Bounds on the magnetization of the t–J model on the diamond chain at n = 1/2

Spin-½ electrons move on an infinite one-dimensional lattice with sites A, B and C in each cell, and the operators c are projected so that no site is doubly occupied. Each cell's bonds, with the far end's cell offset in brackets, are A–B, A–C, B–A(1), C–A(1). Coordination numbers are 4 for A, and 2 for B and C.

  H = Σ_bonds [−t T_ij + J(S_i·S_j − (1/4) n_i n_j)],

with T_ij = Σ_σ (c†_iσ c_jσ + h.c.), n_i = n_i↑ + n_i↓ and S_i the spin at i. Here t = 1 and J = 0.3. There are n = 1/2 electrons per site, or 3/2 per cell. Let m be twice the total Sᶻ per site, and e(m) the lowest energy per site at that m. How large can m be in a ground state, with and without a field term −b m?

Bounds are rounded outwards (lower ones down, upper ones up), the lines' intercepts down and trial values Φ up. Percentages come from the printed numbers, and the percentage of saturation is rounded up.

Lower bounds come from Anderson's argument. In a symmetry-averaged state equivalent terms have equal means, so one cell of H − μ Σ n_i − 2bSᶻ has the same mean as any cluster operator h with the same total coefficient for each type of term. That mean is at least the lowest level of h over all particle numbers. The equivalent sites are B ~ C. The coefficients are optimized on the sites A0 B0 C0 A1 B1, and then on A0 B0 C0 A1 B1 C1 A2 B2 C2 A3, there with T_ij and S_i·S_j allowed on further pairs, in 12 s a point. Sites are named by position, so B1 is site B of cell 1. Upper bounds are from matrix-product states of bond dimension up to 56. The gap between the two is given relative to the energy 0.7435 that the lowest trial state gains over uncorrelated sites, filled at random. These have energy −0.0250.

At m = 1/18, with sites numbered from 1 as listed, the coefficients on five sites, at μ = 0.04 and b = 0.14, round to
  h = −0.99(T_12 + T_13)/2 − 2.22(T_24 + T_34)/2 − 0.79 T_45 + 0.33(S_1·S_2 + S_1·S_3)/2 + 0.01(S_2·S_4 + S_3·S_4)/2 + 0.86 S_4·S_5 − 0.45(n_1 n_2 + n_1 n_3)/2 − 0.46(n_2 n_4 + n_3 n_4)/2 + 0.61 n_4 n_5 + 0.1 n_1 − 0.14 n_4 + 0.12(n_2 + n_3)/2 − 0.2 n_5 − 0.07 Sᶻ_1 − 0.21 Sᶻ_4 − 0.6(Sᶻ_2 + Sᶻ_3)/2 + 0.04 Sᶻ_5.
With 0, 1, 2, … electrons the lowest levels are about 0.00, −2.03, −2.687, −2.691, −2.61, −1.47. The proved minimum gives e ≥ [−2.6907 + 0.04 × 1.5 + 0.14 × 1/6]/3 ≥ −0.8692. A separate certificate, not shown, has less rounded coefficients, and its own minimum over all particle numbers gives −0.8682.

At m = 7/18, the coefficients on five sites, at μ = −0.67 and b = 0.67, round to
  h = −1.98(T_12 + T_13)/2 − 1.99(T_24 + T_34)/2 − 0.03 T_45 + 0.58(S_1·S_2 + S_1·S_3)/2 + 0.61(S_2·S_4 + S_3·S_4)/2 + 0.01 S_4·S_5 − 0.12(n_1 n_2 + n_1 n_3)/2 − 0.11(n_2 n_4 + n_3 n_4)/2 − 0.07 n_4 n_5 + 0.32 n_1 + 0.35 n_4 + 1.31(n_2 + n_3)/2 + 0.03 n_5 − 0.66 Sᶻ_1 − 0.68 Sᶻ_4 − 2.68(Sᶻ_2 + Sᶻ_3)/2.
The levels are about 0.00, −1.993, −2.005, −2.010, −1.998, −0.01. The proved minimum gives e ≥ [−2.0102 − 0.67 × 1.5 + 0.67 × 7/6]/3 ≥ −0.7446. A separate certificate with less rounded coefficients gives −0.7424.

The table's other lower bounds, including all those on 10 sites, come from separate certificates that are not shown. Unless stated otherwise, what follows uses the better lower bound in each row. Full polarization is m = 1/2. Each certificate holds at every m, as a line of slope b below e(m).
m | lower bound, 5 sites | lower bound, 10 sites | upper bound | gap | the better bound's line
0 | −0.8729 | −0.7866 | −0.7685 | 2.4% | −0.7866
1/18 | −0.8682 | −0.7847 | −0.7644 | 2.7% | −0.7891 + 0.079m
1/6 | −0.8457 | −0.7576 | −0.7353 | 3.0% | −0.8111 + 0.321m
5/18 | −0.8047 | −0.7200 | −0.6960 | 3.2% | −0.82 + 0.36m
1/3 | −0.7774 | −0.6993 | −0.6750 | 3.3% | −0.8273 + 0.384m
7/18 | −0.7424 | −0.6759 | −0.6522 | 3.2% | −0.8719 + 0.504m
1/2 | −0.6667 | −0.6160 | −0.6002 | 2.1% | –
At full polarization any large enough b will do, so no line is listed.

Without a field, no line may lie above a trial energy at the ground state's m. Here the state with m = 0 reaches −0.7685, so m ≤ (−0.7685 + 0.8111)/0.321 ≤ 0.14. That is 28% of saturation at most. By convexity and spin reversal e(0) is the minimum, so full polarization costs at least −0.6160 + 0.7685 = 0.1525 and at most −0.6002 + 0.7866 = 0.1864 per site. To beat the state with m = 5/18, saturation needs b ≥ (−0.6160 + 0.6960)/(2/9) ≥ 0.360.

In a field, m minimizes e − bm. A line a + sm and a trial value Φ of e − bm then require a + (s − b)m ≤ Φ.
  At b = 0.1 the state with m = 1/18 reaches −0.7699, so m ≤ (−0.7699 + 0.8111)/(0.321 − 0.1) ≤ 0.19.
  At b = 0.2 the state with m = 1/18 reaches −0.7755, so m ≤ (−0.7755 + 0.8200)/(0.36 − 0.2) ≤ 0.28.
  At b = 0.3 the state with m = 1/6 reaches −0.7853, so m ≤ (−0.7853 + 0.8719)/(0.504 − 0.3) ≤ 0.43.
  At b = 0.4 the state with m = 1/3 reaches −0.8083, so m ≥ (−0.8083 + 0.7891)/(0.079 − 0.4) ≥ 0.05.

Convexity also brackets the field that holds a given m between chords (lower limits under 0.01 are left out):
  m = 1/18: b ≤ (−0.6750 + 0.7847)/(5/18) ≤ 0.40
  m = 1/6: b ≥ (−0.7576 + 0.7685)/(1/6) ≥ 0.06 and b ≤ (−0.6002 + 0.7576)/(1/3) ≤ 0.48
  m = 5/18: b ≥ (−0.7200 + 0.7644)/(2/9) ≥ 0.19 and b ≤ (−0.6002 + 0.7200)/(2/9) ≤ 0.54
  m = 1/3: b ≥ (−0.6993 + 0.7644)/(5/18) ≥ 0.23 and b ≤ (−0.6002 + 0.6993)/(1/6) ≤ 0.60
  m = 7/18: b ≥ (−0.6759 + 0.7353)/(2/9) ≥ 0.26 and b ≤ (−0.6002 + 0.6759)/(1/9) ≤ 0.69